Sharing the field among bonds: the XYZ model in a field on a strip of three triangles

Each site has a spin ½ with Pauli matrices X, Y, Z, and a string is a product of these. Enclose the lowest eigenvalue E₀ of
  (a) H = −2X₁X₂ + Y₁Y₂ + 2Z₁Z₂ − 5X₁X₃ − 2Y₁Y₃ − Z₁Z₃ − 6X₂X₃ + 2Z₂Z₃ − 6X₂X₄ + 2Z₂Z₄ − 6X₃X₄ + 2Z₃Z₄ − 5X₃X₅ − 2Y₃Y₅ − Z₃Z₅ − 2X₄X₅ + Y₄Y₅ + 2Z₄Z₅ − 4Z₁ − 10Z₂ − 12Z₃ − 10Z₄ − 4Z₅
  (b) H = −5X₁X₂ − 2Y₁Y₂ − Z₁Z₂ − 8X₁X₃ − 2Y₁Y₃ − 4X₂X₃ − Y₂Y₃ − 5X₂X₄ − 2Y₂Y₄ − Z₂Z₄ − 4X₃X₄ − Y₃Y₄ − 8X₃X₅ − 2Y₃Y₅ − 5X₄X₅ − 2Y₄Y₅ − Z₄Z₅ − 6Z₁ − 6Z₂ − 12Z₃ − 6Z₄ − 6Z₅
  (c) H = −4X₁X₂ − Y₁Y₂ − 4X₁X₃ − Y₁Y₃ − Z₁Z₃ − 3X₂X₃ − Y₂Y₃ − 3X₂X₄ − Y₂Y₄ − 3X₃X₄ − Y₃Y₄ − 4X₃X₅ − Y₃Y₅ − Z₃Z₅ − 4X₄X₅ − Y₄Y₅ − 2Z₁ − 6Z₂ − 3Z₃ − 6Z₄ − 2Z₅
  (d) H = −2X₁X₂ + Y₁Y₂ + 2Z₁Z₂ − 4X₁X₃ − Y₁Y₃ − 2X₂X₃ − Y₂Y₃ − Z₂Z₃ − 5X₂X₄ + Y₂Y₄ − 2X₃X₄ − Y₃Y₄ − Z₃Z₄ − 4X₃X₅ − Y₃Y₅ − 2X₄X₅ + Y₄Y₅ + 2Z₄Z₅ − 3Z₁ − 3Z₂ − 4Z₃ − 3Z₄ − 3Z₅

Bounds are rounded outwards (lower ones down, upper ones up). Percentages come from the rounded numbers as printed.

(a) Giving each term its own lowest eigenvalue, E₀ ≥ −90. On one bond, ZZ = q = ±1 is conserved, so YY = −qXX and the second Z is q times the first. That leaves two anticommuting strings, so xXX + yYY + zZZ with fields −b and −b′ has the lowest level qz − √((x − qy)² + (b + qb′)²), listed below for q = 1 and then −1. Each site's field may be divided among its bonds so as to raise the total. Split H into the left sides of
  −2X₁X₂ + Y₁Y₂ + 2Z₁Z₂ − 2Z₁ − 2Z₂ ≥ min(2 − √(3² + 4²), −2 − √(1² + 0²)) = −3
  −5X₁X₃ − 2Y₁Y₃ − Z₁Z₃ − 2Z₁ − 2Z₃ ≥ min(−1 − √(3² + 4²), 1 − √(7² + 0²)) = −6
  −6X₂X₃ + 2Z₂Z₃ − 4Z₂ − 4Z₃ ≥ min(2 − √(6² + 8²), −2 − √(6² + 0²)) = −8
  −6X₂X₄ + 2Z₂Z₄ − 4Z₂ − 4Z₄ ≥ −8
  −6X₃X₄ + 2Z₃Z₄ − 4Z₃ − 4Z₄ ≥ −8
  −5X₃X₅ − 2Y₃Y₅ − Z₃Z₅ − 2Z₃ − 2Z₅ ≥ −6
  −2X₄X₅ + Y₄Y₅ + 2Z₄Z₅ − 2Z₄ − 2Z₅ ≥ −3
So E₀ ≥ −42.

Both values of q tie on every bond, as these fields are tuned to make a product state exact. With ⟨Z⟩ = 1/2 and ⟨X⟩ = √3/2 on every site, ⟨H⟩ = −32·(3/4) + 8·(1/4) − 40·(1/2) = −42. The bounds meet, so E₀ = −42.

(b) Term by term, E₀ ≥ −90. Split H into the left sides of
  −5X₁X₂ − 2Y₁Y₂ − Z₁Z₂ − 2Z₁ − 2Z₂ ≥ −6
  −8X₁X₃ − 2Y₁Y₃ − 4Z₁ − 4Z₃ ≥ min(−√(6² + 8²), −√(10² + 0²)) = −10
  −4X₂X₃ − Y₂Y₃ − 2Z₂ − 2Z₃ ≥ min(−√(3² + 4²), −√(5² + 0²)) = −5
  −5X₂X₄ − 2Y₂Y₄ − Z₂Z₄ − 2Z₂ − 2Z₄ ≥ −6
  −4X₃X₄ − Y₃Y₄ − 2Z₃ − 2Z₄ ≥ −5
  −8X₃X₅ − 2Y₃Y₅ − 4Z₃ − 4Z₅ ≥ −10
  −5X₄X₅ − 2Y₄Y₅ − Z₄Z₅ − 2Z₄ − 2Z₅ ≥ −6
So E₀ ≥ −48.

With ⟨Z⟩ = 1/2 and ⟨X⟩ = √3/2 on every site, ⟨H⟩ = −39·(3/4) − 3·(1/4) − 36·(1/2) = −48. The bounds meet, so E₀ = −48.

(c) Term by term, E₀ ≥ −53. Split H into the left sides of
  −4X₁X₂ − Y₁Y₂ − 2Z₁ − 2Z₂ ≥ −5
  −4X₁X₃ − Y₁Y₃ − Z₁Z₃ ≥ min(−1 − √(3² + 0²), 1 − √(5² + 0²)) = −4
  −3X₂X₃ − Y₂Y₃ − 2Z₂ − (3/2)Z₃ ≥ min(−√(2² + (7/2)²), −√(4² + (1/2)²)) = −√65/2
  −3X₂X₄ − Y₂Y₄ − 2Z₂ − (3/2)Z₄ ≥ −√65/2
  −3X₃X₄ − Y₃Y₄ − (3/2)Z₃ − 2Z₄ ≥ −√65/2
  −4X₃X₅ − Y₃Y₅ − Z₃Z₅ − (1/2)Z₅ ≥ min(−1 − √(3² + (1/2)²), 1 − √(5² + (1/2)²)) = −1 − √37/2
  −4X₄X₅ − Y₄Y₅ − (5/2)Z₄ − (3/2)Z₅ ≥ min(−√(3² + 4²), −√(5² + 1²)) = −√26
So E₀ ≥ −10 − √26 − √37/2 − 3√65/2 ≥ −30.2338.

For an upper bound, take these blocks side by side (unnormalized, with Z = 1 on ↑):
  4|↑⟩ + 3|↓⟩ on site 1, with ⟨X₁⟩ = 24/25, ⟨Y₁⟩ = 0, ⟨Z₁⟩ = 7/25
  2|↑⟩ + |↓⟩ on site 2, with ⟨X₂⟩ = 4/5, ⟨Y₂⟩ = 0, ⟨Z₂⟩ = 3/5
  4|↑⟩ + 3|↓⟩ on site 3, with ⟨X₃⟩ = 24/25, ⟨Y₃⟩ = 0, ⟨Z₃⟩ = 7/25
  2|↑⟩ + |↓⟩ on site 4, with ⟨X₄⟩ = 4/5, ⟨Y₄⟩ = 0, ⟨Z₄⟩ = 3/5
  4|↑⟩ + 3|↓⟩ on site 5, with ⟨X₅⟩ = 24/25, ⟨Y₅⟩ = 0, ⟨Z₅⟩ = 7/25
A term's mean is the product of its parts' means in the blocks. This gives ⟨H⟩ = −4·(24/25)·(4/5) − 4·(24/25)·(24/25) − (7/25)·(7/25) − 3·(4/5)·(24/25) − 3·(4/5)·(4/5) − 3·(24/25)·(4/5) − 4·(24/25)·(24/25) − (7/25)·(7/25) − 4·(4/5)·(24/25) − 2·(7/25) − 6·(3/5) − 3·(7/25) − 6·(3/5) − 2·(7/25) = −29.3616.

Hence −30.2338 ≤ E₀ ≤ −29.3616, a gap of 3.0% of the trial energy's depth below the spectrum's mean (at 0). Numerically (uncertified) E₀ ≈ −29.4764, so the lower bound has 87% of the slack.

(d) Term by term, E₀ ≥ −50. Split H into the left sides of
  −2X₁X₂ + Y₁Y₂ + 2Z₁Z₂ − 2Z₁ − 2Z₂ ≥ min(2 − √(3² + 4²), −2 − √(1² + 0²)) = −3
  −4X₁X₃ − Y₁Y₃ − Z₁ − 2Z₃ ≥ min(−√(3² + 3²), −√(5² + 1²)) = −√26
  −2X₂X₃ − Y₂Y₃ − Z₂Z₃ − (1/2)Z₂ ≥ min(−1 − √(1² + (1/2)²), 1 − √(3² + (1/2)²)) = −1 − √5/2
  −5X₂X₄ + Y₂Y₄ − (1/2)Z₂ − Z₄ ≥ min(−√(6² + (3/2)²), −√(4² + (1/2)²)) = −3√17/2
  −2X₃X₄ − Y₃Y₄ − Z₃Z₄ ≥ min(−1 − √(1² + 0²), 1 − √(3² + 0²)) = −2
  −4X₃X₅ − Y₃Y₅ − 2Z₃ − Z₅ ≥ −√26
  −2X₄X₅ + Y₄Y₅ + 2Z₄Z₅ − 2Z₄ − 2Z₅ ≥ −3
So E₀ ≥ −9 − √5/2 − 3√17/2 − 2√26 ≥ −26.5008.

For an upper bound, take these blocks side by side:
  3|↑⟩ − 2|↓⟩ on site 1, with ⟨X₁⟩ = −12/13, ⟨Y₁⟩ = 0, ⟨Z₁⟩ = 5/13
  5|↑↑⟩ − 3|↑↓⟩ − 3|↓↑⟩ + 3|↓↓⟩ on sites 2 and 4, with ⟨X₂⟩ = ⟨X₄⟩ = −12/13, ⟨Y₂⟩ = ⟨Y₄⟩ = 0, ⟨Z₂⟩ = ⟨Z₄⟩ = 4/13, ⟨X₂X₄⟩ = 12/13, ⟨Y₂Y₄⟩ = −3/13
  4|↑↑⟩ − 3|↑↓⟩ − 3|↓↑⟩ + 2|↓↓⟩ on sites 3 and 5, with ⟨X₃⟩ = ⟨X₅⟩ = −18/19, ⟨Y₃⟩ = ⟨Y₅⟩ = 0, ⟨Z₃⟩ = ⟨Z₅⟩ = 6/19, ⟨X₃X₅⟩ = 17/19, ⟨Y₃Y₅⟩ = 1/19
This gives ⟨H⟩ = −2·(−12/13)·(−12/13) + 2·(5/13)·(4/13) − 4·(−12/13)·(−18/19) − 2·(−12/13)·(−18/19) − (4/13)·(6/19) − 5·(12/13) − 3/13 − 2·(−18/19)·(−12/13) − (6/19)·(4/13) − 4·(17/19) − 1/19 − 2·(−12/13)·(−18/19) + 2·(4/13)·(6/19) − 3·(5/13) − 3·(4/13) − 4·(6/19) − 3·(4/13) − 3·(6/19) ≤ −23.9006.

Hence −26.5008 ≤ E₀ ≤ −23.9006, a gap of 11% of the trial energy's depth below the spectrum's mean (at 0). Numerically E₀ ≈ −24.0284, so the lower bound has 95% of the slack.